Onsager's bound for Zn¹⁷⁺

In atomic units and in the continuum, 13 electrons around a fixed charge 30 have H = Σ (pᵢ²/2 − 30/rᵢ) + Σ 1/rᵢⱼ, with 78 pairs. Bound the lowest energy E.

Final and intermediate bounds are rounded outwards (lower ones down, upper ones up), with their coefficients rounded in the safe direction. Gaps and percentages come from the printed numbers.

1. Bare shells. The repulsion is positive and can be dropped. The levels −450/n², with 2n² places each, fill as 2, 8, 3, so E ≥ −450·(2 + 8/4 + 3/9) = −1950.

2. Screened shells. Let v = δ/(e^(δr) − 1). Lowering the centrifugal 1/r² to v² + δv makes −30v solvable (Eckart), with levels −(30/n − nδ/2)²/2 for all ℓ < n. Once n²δ ≥ 60 a level counts as 0, which is higher. Their filled sum is at least
S = −(30 − δ/2)² − 4(15 − δ)² = −1800 + 150δ − 17δ²/4, if δ ≥ 20/3, which unbinds n = 3 and leaves 3 of the 13 at zero energy.
A cloud with potential Q(1/r − v) turns p²/2 − 30/r into Q/30 of the screened operator plus 1 − Q/30 of the bare one, and each is filled separately.

3. Onsager's inequality. The kernel (1 − e^(−μr))/r < 1/r is positive definite, and completing its square about a potential u(r)/r with u(0) = 0 gives Σ 1/rᵢⱼ ≥ Σ u(rᵢ)/rᵢ − ½∫(u′² + u″²/μ²)dr − 13μ/2. For u = Q(1 − rv) the integral term is Q²(δ + δ³/(5μ²))(15 − π²)/36, and (15 − π²)/36 < 1/7. The best μ/δ is near (4Q²/455)^(1/3). Here and below, the rows show the best Q from a scan of integers, and a few others.
Q = 6, μ = 0.68δ: E ≥ (1/5)S − (4/5)·1950 − (36/7 + 36/(35·0.68²) + 13·0.68/2)δ ≥ −1920 + 18.21δ − 0.85δ², at least −1822.6 for δ = 11.
Q = 9, μ = 0.89δ: E ≥ (3/10)S − (7/10)·1950 − (81/7 + 81/(35·0.89²) + 13·0.89/2)δ ≥ −1905 + 24.72δ − 1.275δ², at least −1785.2 for δ = 9.7.
Q = 13, μ = 1.1δ: E ≥ (13/30)S − (17/30)·1950 − (169/7 + 169/(35·1.1²) + 13·1.1/2)δ ≥ −1885 + 29.71δ − 1.842δ², at least −1765.3 for δ = 8.1.
Q = 14, μ = 1.2δ: E ≥ (7/15)S − (8/15)·1950 − (196/7 + 196/(35·1.2²) + 13·1.2/2)δ ≥ −1880 + 30.31δ − 1.984δ², at least −1764.3 for δ = 7.6.

4. A trial state. For this bound, take the filling 1s² 2p⁶ 2s² 3d³, which needn't be the atom's own. Average over determinants and drop exchange. By Newton's theorem each pair repels by at most ⟨1/r⟩ of its later member, so each subshell sees a point charge Z* and can be hydrogenic. Within a nodeless one there is a further factor 1 − C(4n, 2n)/16ⁿ, at most 5/8 for 1s, 0.73 for 2p and 0.78 for 3d. Some combination of hydrogenic 1s and 2s is orthogonal to the 1s already chosen, and serves as 2s with energy at most −Z*²/8.
1s²: Z* = 30 − 5/16 = 29.6875, energy −2·29.6875²/2 ≤ −881.3
2p⁶: Z* = 30 − 2 − 2.5·0.73 = 26.175, energy −6·26.175²/8 ≤ −513.8
2s²: Z* = 30 − 8 − 0.5 = 21.5, energy −2·21.5²/8 ≤ −115.5
3d³: Z* = 30 − 10 − 0.78 = 19.22, energy −3·19.22²/18 ≤ −61.5
The sum gives E ≤ −1572.1.

Result: −1764.3 ≤ E ≤ −1572.1. Relative to the trial state's total binding, 1572.1, the gaps are 24.0% (no repulsion) and 12.2% (Onsager). Screening with Q = 14 closes 49.1% of the first gap.

Uncertified slack: at Q = 14 and δ = 7.6 the true one-particle levels are 1s² −400.16, 2s² −72.36, 2p⁶ −70.36, 3s² −22.91, 3p¹ −21.71. They sum to about −1434.7, against (7/15)S − (8/15)·1950 ≈ −1462.6, so step 2 loses 27.9. A numerical mean field with exchange gives −1627.0, which is 54.9 below the trial bound. That leaves 109.4 of the gap 192.2 to Onsager's step and that estimate's own error.

Rescaling step 1 shows that a state with kinetic energy T has a nuclear attraction of at most 2√(1950T). In the state of energy E, T = −E ≥ 1572.1 by the virial theorem, and the repulsion is the attraction less 2T. That falls with T here, so ⟨Σ 1/rᵢⱼ⟩ ≤ 2√(1950·1572.1) − 2·1572.1 ≤ 358.

Second case. Onsager's bound for Ce⁴⁵⁺. 13 electrons around a fixed charge 58 have H = Σ (pᵢ²/2 − 58/rᵢ) + Σ 1/rᵢⱼ, with 78 pairs.

1. Bare shells. The levels −1682/n², with 2n² places each, fill as 2, 8, 3, so E ≥ −1682·(2 + 8/4 + 3/9) = −21866/3 ≥ −7289.

2. Screened shells. Their filled sum is at least
S = −(58 − δ/2)² − 4(29 − δ)² = −6728 + 290δ − 17δ²/4, if δ ≥ 116/9, which unbinds n = 3 and leaves 3 of the 13 at zero energy.

3. Onsager's inequality. The kernel (1 − e^(−μr))/r < 1/r is positive definite, and completing its square about a potential u(r)/r with u(0) = 0 gives Σ 1/rᵢⱼ ≥ Σ u(rᵢ)/rᵢ − ½∫(u′² + u″²/μ²)dr − 13μ/2. The best μ/δ is near (4Q²/455)^(1/3).
Q = 6, μ = 0.68δ: E ≥ (3/29)S − (26/29)·7289 − (36/7 + 36/(35·0.68²) + 13·0.68/2)δ ≥ −7231 + 18.21δ − 0.4397δ², at least −7043 for δ = 21.
Q = 9, μ = 0.89δ: E ≥ (9/58)S − (49/58)·7289 − (81/7 + 81/(35·0.89²) + 13·0.89/2)δ ≥ −7202 + 24.72δ − 0.6595δ², at least −6971 for δ = 19.
Q = 13, μ = 1.1δ: E ≥ (13/58)S − (45/58)·7289 − (169/7 + 169/(35·1.1²) + 13·1.1/2)δ ≥ −7164 + 29.71δ − 0.9526δ², at least −6933 for δ = 16.
Q = 14, μ = 1.2δ: E ≥ (7/29)S − (22/29)·7289 − (196/7 + 196/(35·1.2²) + 13·1.2/2)δ ≥ −7154 + 30.31δ − 1.026δ², at least −6931 for δ = 15.

4. A trial state.
1s²: Z* = 58 − 5/16 = 57.6875, energy −2·57.6875²/2 ≤ −3327
2p⁶: Z* = 58 − 2 − 2.5·0.73 = 54.175, energy −6·54.175²/8 ≤ −2201
2s²: Z* = 58 − 8 − 0.5 = 49.5, energy −2·49.5²/8 ≤ −612
3d³: Z* = 58 − 10 − 0.78 = 47.22, energy −3·47.22²/18 ≤ −371
The sum gives E ≤ −6511.

Result: −6931 ≤ E ≤ −6511. Relative to the trial state's total binding, 6511, the gaps are 11.9% (no repulsion) and 6.5% (Onsager). Screening with Q = 14 closes 46.0% of the first gap.

Uncertified slack: at Q = 14 and δ = 15 the true one-particle levels are 1s² −1583.8, 2s² −341.5, 2p⁶ −337.5, 3s² −132.6, 3p¹ −130.0. They sum to about −6271, against (7/29)S − (22/29)·7289 ≈ −6334, so step 2 loses 63. A numerical mean field with exchange gives −6640, which is 129 below the trial bound. That leaves 228 of the gap 420 to Onsager's step and that estimate's own error.

Third case. Onsager's bound for Ir⁶⁴⁺. 13 electrons around a fixed charge 77 have H = Σ (pᵢ²/2 − 77/rᵢ) + Σ 1/rᵢⱼ, with 78 pairs.

1. Bare shells. The levels −5929/(2n²), with 2n² places each, fill as 2, 8, 3, so E ≥ −(5929/2)·(2 + 8/4 + 3/9) = −77077/6 ≥ −12847.

2. Screened shells. Their filled sum is at least
S = −(77 − δ/2)² − 4(77/2 − δ)² = −11858 + 385δ − 17δ²/4, if δ ≥ 154/9, which unbinds n = 3 and leaves 3 of the 13 at zero energy.

3. Onsager's inequality. The kernel (1 − e^(−μr))/r < 1/r is positive definite, and completing its square about a potential u(r)/r with u(0) = 0 gives Σ 1/rᵢⱼ ≥ Σ u(rᵢ)/rᵢ − ½∫(u′² + u″²/μ²)dr − 13μ/2. The best μ/δ is near (4Q²/455)^(1/3).
Q = 6, μ = 0.68δ: E ≥ (6/77)S − (71/77)·12847 − (36/7 + 36/(35·0.68²) + 13·0.68/2)δ ≥ −12770 + 18.21δ − 0.3312δ², at least −12520 for δ = 27.
Q = 9, μ = 0.89δ: E ≥ (9/77)S − (68/77)·12847 − (81/7 + 81/(35·0.89²) + 13·0.89/2)δ ≥ −12732 + 24.72δ − 0.4968δ², at least −12425 for δ = 25.
Q = 13, μ = 1.1δ: E ≥ (13/77)S − (64/77)·12847 − (169/7 + 169/(35·1.1²) + 13·1.1/2)δ ≥ −12681 + 29.71δ − 0.7176δ², at least −12374 for δ = 21.
Q = 14, μ = 1.2δ: E ≥ (2/11)S − (9/11)·12847 − (196/7 + 196/(35·1.2²) + 13·1.2/2)δ ≥ −12668 + 30.31δ − 0.7728δ², at least −12371 for δ = 20.

4. A trial state.
1s²: Z* = 77 − 5/16 = 76.6875, energy −2·76.6875²/2 ≤ −5880
2p⁶: Z* = 77 − 2 − 2.5·0.73 = 73.175, energy −6·73.175²/8 ≤ −4015
2s²: Z* = 77 − 8 − 0.5 = 68.5, energy −2·68.5²/8 ≤ −1173
3d³: Z* = 77 − 10 − 0.78 = 66.22, energy −3·66.22²/18 ≤ −730
The sum gives E ≤ −11798.

Result: −12371 ≤ E ≤ −11798. Relative to the trial state's total binding, 11798, the gaps are 8.9% (no repulsion) and 4.9% (Onsager). Screening with Q = 14 closes 45.4% of the first gap.

Uncertified slack: at Q = 14 and δ = 20 the true one-particle levels are 1s² −2833.6, 2s² −635.8, 2p⁶ −630.4, 3s² −256.8, 3p¹ −253.3. They sum to about −11488, against (2/11)S − (9/11)·12847 ≈ −11576, so step 2 loses 88. A numerical mean field with exchange gives −11976, which is 178 below the trial bound. That leaves 307 of the gap 573 to Onsager's step and that estimate's own error.

A hole in the bare 1s orbital sends a particle to n ≥ 3 and raises the sum in step 1 by at least 23716/9. So the lowest state has on average at most (12847 − 11798)/(23716/9) ≤ 0.40 such holes.